Partition function of an Ising ferromagnet on a Möbius ladder of 8 rungs

Spins σ = ±1 on sites a to p have H = −ΣJσσ′ over 24 bonds.
J = 1: ab, ai, ap, bc, bj, cd, ck, de, dl, ef, em, fg, fn, gh, go, hi, hp, ij, jk, kl, lm, mn, no, op
Bound ln Z at kT = 3.

Bounds are rounded outwards (lower ones down, upper ones up), and the gaps between them come from the printed numbers.

As a trial state, keep only the tree ab, ai, ap, ck, dl, em, fn, go, hp, ij, kl, lm, mn, no, op. Correlations multiply along it, with t = tanh(1/3) = 0.3215, so the other bonds' J⟨σσ⟩ are: bc via aponmlk, t⁸; bj via ai, t³; cd via kl, t³; de via lm, t³; ef via mn, t³; fg via no, t³; gh via op, t³; hi via pa, t³; jk via iaponml, t⁸. Gibbs–Bogoliubov adds (7t³ + 2t⁸)/T to 16 ln 2 + 15 ln cosh(1/3), so ln Z ≥ 11.986. Retuning the tree's correlations gives 12.011, with go moving most, to 0.41.

If a random tree contains each bond with probability ρ, then H is the mean of tree models with couplings J/ρ, and convexity bounds ln Z from above. With the two trees
ab, ap, bc, cd, dl, ef, em, go, hi, hp, ij, kl, lm, mn, op
ai, bj, cd, ck, de, ef, em, fg, fn, gh, hi, jk, kl, no, op
equally likely, ln Z ≤ 16 ln 2 + 9 ln cosh(2/3) + 6 ln cosh(1/3) ≤ 13.286. Over all 150,544 spanning trees, ρ is the effective resistance: 56/97 on ai, bj, ck, dl, em, fn, go, hp; about 0.65 on ab, ap, bc, cd, de, ef, fg, gh, hi, ij, jk, kl, lm, mn, no, op. The unrounded values give 13.135.

Any n sites can hold Σρ ≤ n − 1, and within that limit the best ρ evens out |J|/ρ. The densest part is the whole graph, with Σ|J| = 24 for 15 tree bonds. So ln Z ≤ 16 ln 2 + 15 ln cosh(8/15) ≤ 13.130, whatever the signs.

Splitting Z by the relative signs of some spins merges them into one, which feels the sum of their fields. Each line bounds one branch's ln Z with its own best ρ, after any constant ΣJσσ′/T among the merged spins.
a = h: field b + g + 2i + 2p; 15 ln 2 + 2 ln cosh(2/3) + 12 ln cosh(5/9) ≤ 12.576
a = −h: field b − g; 15 ln 2 + 12 ln cosh(1/2) + 2 ln cosh(1/3) ≤ 11.948
a = h = j: field 2b + g + 3i + k + 2p; 14 ln 2 + ln cosh(1) + 2 ln cosh(2/3) + 10 ln cosh(17/30) ≤ 12.080
a = h = −j: field g + i − k + 2p; 14 ln 2 + ln cosh(2/3) + 10 ln cosh(8/15) + 2 ln cosh(1/3) ≤ 11.381
a = −h = j: field 2b − g + i + k; 14 ln 2 + ln cosh(2/3) + 10 ln cosh(8/15) + 2 ln cosh(1/3) ≤ 11.381
a = −h = −j: field −g − i − k; 14 ln 2 + 10 ln cosh(1/2) + 3 ln cosh(1/3) ≤ 11.069
a = h = j = c: field 3b + d + g + 3i + 2k + 2p; 13 ln 2 + 2 ln cosh(1) + 2 ln cosh(2/3) + 8 ln cosh(7/12) ≤ 11.584
a = h = j = −c: field b − d + g + 3i + 2p; 13 ln 2 + ln cosh(1) + ln cosh(2/3) + 8 ln cosh(13/24) + 2 ln cosh(1/3) ≤ 10.882
a = h = −j = c: field b + d + g + i + 2p; 13 ln 2 + ln cosh(2/3) + 8 ln cosh(13/24) + 3 ln cosh(1/3) ≤ 10.503
a = h = −j = −c: field −b − d + g + i − 2k + 2p; 13 ln 2 + 2 ln cosh(2/3) + 8 ln cosh(7/12) + 2 ln cosh(1/3) ≤ 10.826
a = −h = j = c: field 3b + d − g + i + 2k; 13 ln 2 + ln cosh(1) + ln cosh(2/3) + 8 ln cosh(13/24) + 2 ln cosh(1/3) ≤ 10.882
a = −h = j = −c: field b − d − g + i; 13 ln 2 + 8 ln cosh(1/2) + 4 ln cosh(1/3) ≤ 10.191
a = −h = −j = c: field b + d − g − i; 13 ln 2 + 8 ln cosh(1/2) + 4 ln cosh(1/3) ≤ 10.191
a = −h = −j = −c: field −b − d − g − i − 2k; 13 ln 2 + ln cosh(2/3) + 8 ln cosh(13/24) + 3 ln cosh(1/3) ≤ 10.503
The table sums Z over these branches and those of further splits, giving each its own retuned tree for the lower bound. The spins are picked greedily for the upper bound, in an untimed search. Gaps are relative to ln Z − 16 ln 2, which by enumeration is 1.404.
spins merged | ln Z ≥ | ln Z ≤ | gap | time
ah | 12.114 | 13.004 | 63% | 0.2 s
ahj | 12.169 | 12.938 | 55% | 0.3 s
ahjc | 12.222 | 12.875 | 47% | 0.5 s
ahjcl | 12.277 | 12.813 | 38% | 0.8 s
ahjcle | 12.356 | 12.755 | 28% | 1 s
ahjclef | 12.430 | 12.643 | 15% | 2 s
ahjclefo | 12.486 | 12.542 | 4.0% | 1 s

Of eight rings of 4 bonds, none is frustrated. Enumeration gives the levels −24 (×2), −18 (×32), −16 (×88), −14 (×224), … and ln Z = 12.494. Bethe's choice ρ = 1 gives 12.400, which the bounds already show to be too low. At other temperatures, without branching, ln Z is bounded as follows.
T | tree ≥ | exact | reweighted ≤
12 | 11.14 | 11.17 | 11.23
6 | 11.30 | 11.43 | 11.62
3/2 | 16.89 | 17.31 | 18.38
3/4 | 32.69 | 32.70 | 32.91